At which order in the interaction does each density-matrix bound fail? ClBeF, (4e, 4o)

The model geometry is linear, with these bond lengths in Å: Be–F 1.39; Be–Cl 1.81. H is the Coulomb Hamiltonian of 4 electrons in the 4 active orbitals of a ¹A₁ CASSCF/cc-pVTZ solution, with 13 inner orbitals (9 a₁, 2 b₁, 2 b₂) kept full. The orbitals listed are the canonical Hartree–Fock orbitals of this H. This finite model is defined by its integrals in double precision, and its lower bounds say nothing about the continuum.

Orbitals (C2v labels; outer means beyond the valence shells):
1 (b₁), 2 (b₂): F 2pπ
3 (b₁), 4 (b₂): partly outer F pπ

The determinant Φ with occupations |2200⟩ lies at −573.8022 hartree. E is H's lowest singlet eigenvalue, in millihartree (mEh) from there, and −E will be called the correlation energy. Now let F be Φ's Fock operator and H(λ) = F + λ(H − F), with integrals again in double precision. E(λ) is its lowest singlet eigenvalue minus ⟨Φ|H(λ)|Φ⟩. How do the lower bounds on E(λ)/λ² depend on λ?

Energy bounds are rounded outwards (lower ones down, upper ones up). The gaps and percentages that follow come from the printed numbers.

⟨H⟩ is linear in the one- and two-electron density matrices (the moments), so its minimum under conditions that every state obeys is a lower bound, here certified in interval arithmetic. The minimizing moments are called the optimum. With annihilators a, occupations n = a†a and their total N, ⟨B†B⟩ ≥ 0 for any linear combination B of monomials aa (D), a†a† (Q) or a†a (G). For aaa (T1) or a†aa (T2), the three-electron terms cancel in ⟨B†B + BB†⟩ ≥ 0. The moments are spin-invariant, and obey the sum rules ⟨X(N − 4)⟩ = ⟨XS_z⟩ = 0 for X = 1 or a†a.

The orbital energies are −643, −643, 1136, 1136 mEh. As λ → 0, E/λ² tends to the MP2 energy. In it, moving electrons i,j → a,b gives −c(x² + y² − xy)/Δ, with the repulsion integrals x = (i,a|j,b) and y = (i,b|j,a), the rise Δ in orbital energies, and c = 1, 2 or 4 orderings of the indices. The largest terms are:
1,2 → 3,4: (1,3|2,4) = −155 and (1,4|2,3) = −19, so −4×(155² + 19² − 155×19)/3558 = −24.1
1,1 → 3,3: (1,3|1,3) = 193, so −193²/3558 = −10.5
2,2 → 4,4: (2,4|2,4) = 193, so −193²/3558 = −10.5
From unrounded integrals, all terms add up to −45.16 (uncertified).

Bounds on E/λ², from above by the numerically exact full-CI state Ψ, with each gap as a share of that correlation energy. Pauli caps each spin orbital at one electron, and – was not solved.
λ | weight of Φ | upper | D+Pauli | DQ | DG | DQG | DQG+T1 | DQG+T1+T2
1/32 | 0.99999 | −45.3209 | −2663 (5776%) | −133.3 (194%) | −45.910 (1.3%) | −45.3216 (0.0015%) | −45.3213 (0.00088%) | –
1/16 | 0.99995 | −45.4780 | −1394 (2965%) | −134.3 (195%) | −46.074 (1.3%) | −45.4801 (0.0046%) | −45.4794 (0.0031%) | –
1/8 | 0.9998 | −45.7951 | −761 (1562%) | −136.5 (198%) | −46.408 (1.3%) | −45.8022 (0.016%) | −45.8006 (0.012%) | −45.7954 (0.00066%)
1/4 | 0.9992 | −46.4417 | −448 (865%) | −140.9 (203%) | −47.099 (1.4%) | −46.4688 (0.058%) | −46.4640 (0.048%) | −46.4433 (0.0034%)
1/2 | 0.9965 | −47.7892 | −297 (521%) | −150.3 (215%) | −48.583 (1.7%) | −47.9011 (0.23%) | −47.8837 (0.20%) | −47.8013 (0.025%)
1 | 0.984 | −50.7625 | −236.9 (367%) | −171.6 (238%) | −52.057 (2.6%) | −51.272 (1.0%) | −51.184 (0.83%) | −50.8629 (0.20%)
2 | 0.911 | −59.141 | −240.3 (306%) | −217.8 (268%) | −62.66 (6.0%) | −61.80 (4.5%) | −61.003 (3.1%) | −59.999 (1.5%)
−1/2 | 0.9972 | −42.7866 | −454 (961%) | −117.3 (174%) | −43.360 (1.3%) | −42.8742 (0.20%) | −42.8591 (0.17%) | −42.7890 (0.0056%)
−1 | 0.990 | −40.6087 | −280 (590%) | −105.1 (159%) | −41.298 (1.7%) | −40.889 (0.69%) | −40.859 (0.62%) | −40.6224 (0.034%)
seconds at λ = 1 | – | – | 0.01 | 0.01 | 0.01 | 0.02 | 0.02 | 0.04

If a gap in E goes as λᵖ, then doubling λ multiplies the gap in E/λ² by 2ᵖ⁻².
conditions | λ | p
D+Pauli | 1/32 to 1/16 | 2 + log₂(1348.522/2617.6791) = 1.0
DQ | 1/32 to 1/16 | 2 + log₂(88.822/87.9791) = 2.0
DG | 1/32 to 1/16 | 2 + log₂(0.596/0.5891) = 2.0
DQG | 1/16 to 1/8 | 2 + log₂(0.0071/0.0021) = 3.8
DQG+T1 | 1/8 to 1/4 | 2 + log₂(0.0223/0.0055) = 4.0
DQG+T1+T2 | 1/4 to 1/2 | 2 + log₂(0.0121/0.0016) = 4.9
To judge by these couplings: D+Pauli fails already at first order; DQ and DG get the second-order (MP2) term wrong; DQG, DQG+T1 and DQG+T1+T2 have errors that fall much faster than λ².

An eigenvalue is the least value of a condition's mean square over B with coefficients of norm 1. These are uncertified, like the moments below (– if above −10⁻⁵).
λ | 1/8 | 1/4 | 1/2 | 1 | 2 | −1/2 | −1
G at the DQ optimum | −0.0025 | −0.010 | −0.045 | −0.20 | −0.67 | −0.028 | −0.084
T1 at the DQG optimum | – | −0.00001 | −0.00004 | −0.00010 | −0.0028 | −0.00004 | −0.00010
T2 at the DQG optimum | – | −0.00002 | −0.00007 | −0.00019 | −0.0052 | −0.00006 | −0.00018

At λ = 1/4, the DQ optimum violates G, for example on orbitals 1, 2 [F 2pπ] and 3, 4 [partly outer F pπ]. Take B₁ = a†₄↑a₂↑, B₂ = a†₃↓a₁↓ and B₃ = a†₁↑a₃↑.
rounded mean of | Ψ | DQ
B₁†B₁ = n₂↑(1−n₄↑) = n₂↑ − n₂↑n₄↑ | 0.9996 | 0.9987
B₂†B₂ = n₁↓(1−n₃↓) = n₁↓ − n₁↓n₃↓ | 0.9996 | 0.9987
B₃†B₃ = (1−n₁↑)n₃↑ = n₃↑ − n₁↑n₃↑ | 0.0004 | 0.0013
B₁†B₂ = a†₂↑a₄↑a†₃↓a₁↓ = −a†₂↑a†₃↓a₄↑a₁↓ | −0.0003 | 0.0000
B₁†B₃ = a†₂↑a₄↑a†₁↑a₃↑ = a†₁↑a†₂↑a₄↑a₃↑ | 0.0096 | 0.0363
B₂†B₃ = a†₁↓a₃↓a†₁↑a₃↑ = a†₁↑a†₁↓a₃↓a₃↑ | −0.0141 | −0.0372
For B = B₁ − B₂ − 19B₃, the last column gives ⟨B†B⟩ = 0.9987 + 0.9987 + 361×0.0013 − 2×0.0000 − 38×0.0363 − 38×0.0372 = −0.3263, against 1.2436 in Ψ.

At λ = 1/4, the DQG optimum violates T1, for example on orbitals 1, 2 [F 2pπ] and 3, 4 [partly outer F pπ]. Take B₁ = a₄↓a₂↑a₁↑ and B₂ = a₃↑a₁↓a₁↑ (braces are anticommutators).
rounded mean of | Ψ | DQG
{B₁†, B₁} = n₁↑n₂↑n₄↓ + (1−n₁↑)(1−n₂↑)(1−n₄↓) = 1 − n₁↑ − n₂↑ − n₄↓ + n₁↑n₂↑ + n₁↑n₄↓ + n₂↑n₄↓ | 0.000186 | 0.000185
{B₂†, B₂} = n₁↑n₁↓n₃↑ + (1−n₁↑)(1−n₁↓)(1−n₃↑) | 0.000004 | 0.000000
{B₁†, B₂} = [n₁↑ + (1−n₁↑)]a†₂↑a†₄↓a₃↑a₁↓ = a†₂↑a†₄↓a₃↑a₁↓ | −0.000028 | −0.000031
For B = B₁ + 4B₂, the last column gives ⟨B†B + BB†⟩ = 0.000185 + 16×0.000000 − 8×0.000031 = −0.000063, against 0.000026 in Ψ.

At λ = 2, the DQ optimum violates G, for example on orbitals 1, 2 [F 2pπ] and 3, 4 [partly outer F pπ]. Take B₁ = a†₄↑a₂↑, B₂ = a†₄↓a₂↓ and B₃ = a†₁↑a₃↑.
rounded mean of | Ψ | DQ
B₁†B₁ = n₂↑(1−n₄↑) = n₂↑ − n₂↑n₄↑ | 0.951 | 0.830
B₂†B₂ = n₂↓(1−n₄↓) = n₂↓ − n₂↓n₄↓ | 0.951 | 0.830
B₃†B₃ = (1−n₁↑)n₃↑ = n₃↑ − n₁↑n₃↑ | 0.044 | 0.170
B₁†B₂ = a†₂↑a₄↑a†₄↓a₂↓ = −a†₂↑a†₄↓a₄↑a₂↓ | 0.012 | 0.001
B₁†B₃ = a†₂↑a₄↑a†₁↑a₃↑ = a†₁↑a†₂↑a₄↑a₃↑ | 0.059 | 0.374
B₂†B₃ = a†₂↓a₄↓a†₁↑a₃↑ = a†₁↑a†₂↓a₄↓a₃↑ | 0.102 | 0.382
For B = B₁ + B₂ − 2B₃, the last column gives ⟨B†B⟩ = 0.830 + 0.830 + 4×0.170 + 2×0.001 − 4×0.374 − 4×0.382 = −0.682, against 1.458 in Ψ.

At λ = 2, the DQG optimum violates T1, for example on orbitals 1, 2 [F 2pπ] and 4 [partly outer F pπ]. Take B₁ = a₄↓a₂↑a₁↑ and B₂ = a₄↑a₂↑a₁↓.
rounded mean of | Ψ | DQG
{B₁†, B₁} = n₁↑n₂↑n₄↓ + (1−n₁↑)(1−n₂↑)(1−n₄↓) = 1 − n₁↑ − n₂↑ − n₄↓ + n₁↑n₂↑ + n₁↑n₄↓ + n₂↑n₄↓ | 0.0070 | 0.0064
{B₂†, B₂} = n₁↓n₂↑n₄↑ + (1−n₁↓)(1−n₂↑)(1−n₄↑) | 0.0036 | 0.0039
{B₁†, B₂} = [n₂↑ + (1−n₂↑)]a†₁↑a†₄↓a₄↑a₁↓ = a†₁↑a†₄↓a₄↑a₁↓ | 0.0050 | 0.0069
In the last column the cross term's size exceeds the Cauchy–Schwarz limit √(0.0064×0.0039) = 0.0050. For B = B₁ − B₂, ⟨B†B + BB†⟩ = 0.0064 + 0.0039 − 2×0.0069 = −0.0035, against 0.0006 in Ψ.

At λ = −1, the DG optimum violates Q, for example on orbitals 1, 2 [F 2pπ] and 3, 4 [partly outer F pπ]. Take B₁ = a†₃↑a†₃↓, B₂ = a†₄↑a†₄↓, B₃ = a†₂↑a†₂↓ and B₄ = a†₁↑a†₁↓.
rounded mean of | Ψ | DG
B₁†B₁ = (1−n₃↑)(1−n₃↓) = 1 − n₃↑ − n₃↓ + n₃↑n₃↓ | 0.9920 | 0.9921
B₂†B₂ = (1−n₄↑)(1−n₄↓) = 1 − n₄↑ − n₄↓ + n₄↑n₄↓ | 0.9920 | 0.9921
B₃†B₃ = (1−n₂↑)(1−n₂↓) = 1 − n₂↑ − n₂↓ + n₂↑n₂↓ | 0.0022 | 0.0024
B₄†B₄ = (1−n₁↑)(1−n₁↓) = 1 − n₁↑ − n₁↓ + n₁↑n₁↓ | 0.0022 | 0.0024
B₁†B₂ = a₃↓a₃↑a†₄↑a†₄↓ = a†₄↑a†₄↓a₃↓a₃↑ | 0.0004 | 0.0011
B₁†B₃ = a₃↓a₃↑a†₂↑a†₂↓ = a†₂↑a†₂↓a₃↓a₃↑ | 0.0039 | 0.0105
B₁†B₄ = a₃↓a₃↑a†₁↑a†₁↓ = a†₁↑a†₁↓a₃↓a₃↑ | 0.0469 | 0.0501
B₂†B₃ = a₄↓a₄↑a†₂↑a†₂↓ = a†₂↑a†₂↓a₄↓a₄↑ | 0.0469 | 0.0501
B₂†B₄ = a₄↓a₄↑a†₁↑a†₁↓ = a†₁↑a†₁↓a₄↓a₄↑ | 0.0039 | 0.0105
B₃†B₄ = a₂↓a₂↑a†₁↑a†₁↓ = a†₁↑a†₁↓a₂↓a₂↑ | 0.0004 | 0.0004
For B = B₁ + B₂ − 13B₃ − 13B₄, the last column gives ⟨B†B⟩ = 0.9921 + 0.9921 + 169×0.0024 + 169×0.0024 + 2×0.0011 − 26×0.0105 − 26×0.0501 − 26×0.0501 − 26×0.0105 + 338×0.0004 = −0.2184, against 0.2220 in Ψ.

The DQ gap is 93 times the DG gap with repulsion (λ = 1), and 94 times it with attraction (λ = −1).